Two-electron density-matrix bounds for BeSiH₃ with Be–Si at 2.7 Å, (3e, 5o)

The model geometry is C3v, with these bond lengths in Å: Be–Si 2.23; each Si–H 1.50. Angle: H1–Si–H2 107°. From there Be–Si is set to 2.7 Å, the pieces moving rigidly. H is the Coulomb Hamiltonian of 3 electrons in the 5 natural orbitals of a ²A′ CASSCF/cc-pVDZ solution, with 9 inner orbitals (7 a′, 2 a″) kept full. This finite model is defined by its integrals in double precision, and its lower bounds say nothing about the continuum.

Orbitals (Cs labels; main atomic weights):
1 (a′): σ(Be–Si); Be 2s 49%, Si 3p 38%
2 (a′): σ*(Be–Si); Be 2s 45%, Be 2p 26%
3 (a′): σ*(Be–Si); Be 2p 67%, Si 3p 13%
4 (a′), 5 (a″): Be 2p

The determinant Φ with occupations |21000⟩ and unpaired spins up lies at −305.2220 hartree. E is H's lowest doublet eigenvalue, in millihartree (mEh) from there, and −E will be called the correlation energy. How closely does each positivity condition bound E, and what does it forbid?

Energy bounds are rounded outwards (lower ones down, upper ones up). The gaps and percentages that follow come from the printed numbers, and are rounded up where marked ≤.

⟨H⟩ is linear in the one- and two-electron density matrices (the moments), so its minimum under conditions that every state obeys is a lower bound, here certified in interval arithmetic. The minimizing moments are called the optimum. With annihilators a, occupations n = a†a and their total N, ⟨B†B⟩ ≥ 0 for any linear combination B of monomials aa (D), a†a† (Q) or a†a (G). With S_z = S = 1/2, the sum rules are ⟨X(N↑ − 2)⟩ = ⟨X(N↓ − 1)⟩ = ⟨XS₊⟩ = 0 for X = 1 or a†a. They fix 1 ↑↑, 2 ↑↓ and 0 ↓↓ electron pairs, and 3, 12 and 6 hole pairs. The 273 distinct moments fill blocks of these sizes.
operators | A′ | A″
D, Q, ΔS_z = 0 | 17 | 8
D, Q, ΔS_z = ±1 | 6 | 4
G, ΔS_z = 0 | 34 | 16
G, ΔS_z = ±1 | 17 | 8

H couples Φ by V = 62 mEh to a function with occupations |11100⟩ that lies Δ = 399 above it, so those two alone reach about Δ/2 − √(V² + Δ²/4) = −9.4. Full CI (24 ²A′ functions) gives a state Ψ with the leading weights |21000⟩ 0.934, |11100⟩ 0.022, |01200⟩ 0.0091, |10020⟩ 0.0080, |10002⟩ 0.0080, |01020⟩ 0.0072 and occupations 1.908, 0.983, 0.047, 0.031, 0.031. Ψ proves E ≤ −31.9933 and is numerically exact, so a lower bound's gap to that is its own slack. Among cheaper upper bounds, CISD (20 functions) gives −31.25, with excitations counted by orbital occupations.

In the ladder, Pauli caps each spin orbital at one electron. An eigenvalue is the least value of a condition's mean square over B with coefficients of norm 1, and the last column has those below −10⁻⁵ of the next two conditions, at each optimum.
conditions | E ≥ | gap | gap over −E | seconds | eigenvalues
D | −115.4 | 83.4067 | 261% | 0.07 | Q −0.47, G −0.73
D+Pauli | −115.4 | 83.4067 | 261% | 0.08 | Q −0.47, G −0.73
DQ | −37.09 | 5.0967 | 16% | 0.1 | G −0.033
DG | −31.9934 | 0.0001 | ≤ 0.00032% | 0.2 | –
DQG | −31.9934 | 0.0001 | ≤ 0.00032% | 0.2 | –

The D+Pauli optimum violates Q, for example on orbitals 1 [σ(Be–Si)] and 2 [σ*(Be–Si)]. Take B₁ = a†₁↑a†₁↓ and B₂ = a†₂↑a†₂↓.
rounded mean of | Ψ | D+Pauli
B₁†B₁ = (1−n₁↑)(1−n₁↓) = 1 − n₁↑ − n₁↓ + n₁↑n₁↓ | 0.026 | 0.051
B₂†B₂ = (1−n₂↑)(1−n₂↓) = 1 − n₂↑ − n₂↓ + n₂↑n₂↓ | 0.019 | 0.048
B₁†B₂ = a₁↓a₁↑a†₂↑a†₂↓ = a†₂↑a†₂↓a₁↓a₁↑ | −0.001 | −0.500
In the last column the cross term's size exceeds the Cauchy–Schwarz limit √(0.051×0.048) = 0.049. For B = B₁ + B₂, ⟨B†B⟩ = 0.051 + 0.048 − 2×0.500 = −0.901, against 0.043 in Ψ. In all, Q closes 94% of the D+Pauli gap. Imposing this 2×2 block alone gives E ≥ −64.1, or 66% of the gain from Q. All of Q on these 2 orbitals gives E ≥ −50.56, or 83% of that gain.

The DQ optimum violates G, for example on orbital 1 [σ(Be–Si)]. For B = a†₁↑a₁↓, B†B = (1−n₁↑)n₁↓ = n₁↓ − n₁↑n₁↓ has the mean 0.003 in Ψ, but −0.009 in that optimum. In all, G closes 99.998% of the DQ gap. Imposing this inequality alone gives E ≥ −36.71, or 7.5% of the gain from G.

The optima's moments, here and above, are uncertified. In this selection, n with no arrow counts both spins, and S is an orbital's spin.
rounded mean of | Ψ | DQG | DQ
n₁ | 1.908 | 1.908 | 1.893
n₂ | 0.983 | 0.983 | 0.944
n₃ | 0.047 | 0.047 | 0.056
n₄, n₅ | 0.031 | 0.031 | 0.054
a†₃↑a†₃↓a₁↓a₁↑ | −0.092 | −0.092 | −0.092
a†₄↑a†₄↓a₁↓a₁↑ | −0.081 | −0.081 | −0.110
a†₅↑a†₅↓a₄↓a₄↑ | 0.016 | 0.016 | 0.025
S₂·S₃ | −0.012 | −0.012 | −0.015
S₁·S₂ | −0.011 | −0.011 | −0.006

So −31.9934 ≤ E ≤ −31.9933.